Bounds on ground-state correlations in the t–J model on the chain at n = 1/4

Spin-½ electrons move on an infinite one-dimensional lattice, and the operators c are projected so that no site is doubly occupied. The bonds are j–(j+1). Each site has two bonds.

  H = Σ_bonds [−t T_ij + J(S_i·S_j − (1/4) n_i n_j)],

with T_ij = Σ_σ (c†_iσ c_jσ + h.c.), n_i = n_i↑ + n_i↓ and S_i the spin at i. Here t = 1 and J = 0.5. There are n = 1/4 electrons per site, and e is the ground-state energy per site. What can be proved about ⟨n_0 n_1⟩ and ⟨T_01⟩ and about other local means, in any ground state averaged over the translations and point symmetries of H?

Bounds and proved ranges are rounded outwards (lower ends down, upper ends up), and a tiny safety margin can shift even round values. Percentages and ratios come from the printed numbers.

Averaging also over spin rotations changes none of the means bounded here. The state's expectation values (moments) have the given density, and obey four more kinds of constraint. Minimizing and maximizing a mean over all symmetric moments that do so is a semidefinite program, whose dual certifies the range.

Positivity: ⟨O†O⟩ ≥ 0 for every O on one bond, and for all linear combinations of the following. Operators are taken from windows: those of radius 0 to 9, counted in bonds, around the sites 0 1 2 3 4 5 hold 6, 8, 10, 12, …, 22 and 24 sites. The largest supplies c_i. That of radius 6 supplies S_i; n_i; c†_i c_j; c_i c_j; ñ_i c_j; S_i c_j; S_i S_j. Here a pair i, j is a bond; ñ_i = n_i − 2/3. Adjoints and all spin components are included. Positivity is also imposed for all O on the sites 0 1 2 3 4. These involve 750 moments and give e ≥ −0.46061.

Energy: a ground state lies below every trial state. Uncorrelated sites, filled at random, have energy −1/128. A Fermi sea with one fixed spin direction on each site (a net spin of 0.12 per site) gives e ≤ −0.45015. Matrix-product states of bond dimension 16, 40 and 100 give e ≤ −0.45469, −0.45498 and −0.45503. So the moments' energy is held below −0.45503.

Stationarity: ⟨[H, O]⟩ = 0 for every number-conserving O. A search among O of low degree gave four independent equations with no new moments, raising the bound to −0.46049.

Stability: the state is a ground state of H − μN for some chemical potential μ, so ⟨O†[H − μN, O]⟩ ≥ 0. This is imposed for linear combinations of one-site operators from the window of radius 6. Since μ is unknown, they have to conserve N. For Hermitian O it is the sum rule ⟨[O, [H, O]]⟩ ≥ 0:
  O = n_0 gives 2⟨T_01⟩ ≥ 0;
  O = Sᶻ_0 gives 0.5⟨T_01⟩ − (2/3)⟨S_0·S_1⟩ ≥ 0.

The table has the proved ranges as constraints are added, and then as some are weakened again.
constraints | ⟨n_0 n_1⟩ | ⟨T_01⟩ | seconds
single bonds and energy | 0.0000 to 0.0300 | 0.4400 to 0.5001 | <0.1
positivity and energy | 0.0049 to 0.0239 | 0.4443 to 0.4555 | 8
+ stationarity | 0.0092 to 0.0205 | 0.4460 to 0.4553 | 7
+ stability | 0.0092 to 0.0205 | 0.4460 to 0.4553 | 7
no energy ceiling | 0.0000 to 0.2501 | −0.0001 to 0.4553 | 5
no energy ceiling and no stability | 0.0000 to 0.2501 | −0.4554 to 0.4553 | 6
For ⟨n_0 n_1⟩, stationarity narrows the range by 41%. With no ceiling it is 22 times as wide. For ⟨T_01⟩, stationarity narrows the range by 17%. With no ceiling it is 49 times as wide, and there stability cuts 50% of the range.

With all constraints, the proved ranges are these, beside uncertified values.
mean | bonds apart | proved range | best trial state | mean field
⟨T_01⟩ | 1 | 0.4460 to 0.4553 | 0.4492 | 0.4502
⟨T_02⟩ | 2 | 0.335 to 0.387 | 0.359 | 0.318
⟨T_03⟩ | 3 | 0.171 to 0.335 | 0.267 | 0.150
⟨T_04⟩ | 4 | −0.003 to 0.287 | 0.191 | 0.000
⟨S_0·S_1⟩ | 1 | −0.014 to 0.003 | −0.008 | 0.003
⟨S_0·S_2⟩ | 2 | −0.031 to 0.010 | −0.018 | 0.009
⟨S_0·S_3⟩ | 3 | −0.043 to 0.015 | −0.024 | 0.014
⟨S_0·S_4⟩ | 4 | −0.062 to 0.018 | −0.022 | 0.016
⟨n_0 n_1⟩ | 1 | 0.0092 to 0.0205 | 0.0148 | 0.0118
⟨n_0 n_2⟩ | 2 | 0.027 to 0.046 | 0.038 | 0.037
⟨n_0 n_3⟩ | 3 | 0.045 to 0.066 | 0.055 | 0.057
⟨n_0 n_4⟩ | 4 | 0.035 to 0.091 | 0.061 | 0.063

The sign of the spin correlation is left open for ⟨S_0·S_1⟩, ⟨S_0·S_2⟩, ⟨S_0·S_3⟩ and ⟨S_0·S_4⟩. The ranges exclude the mean-field value of ⟨T_02⟩ and ⟨T_03⟩. The energy itself is known to 1.2% of the 0.44722 gained over the uncorrelated sites: −0.46049 ≤ e ≤ −0.45503.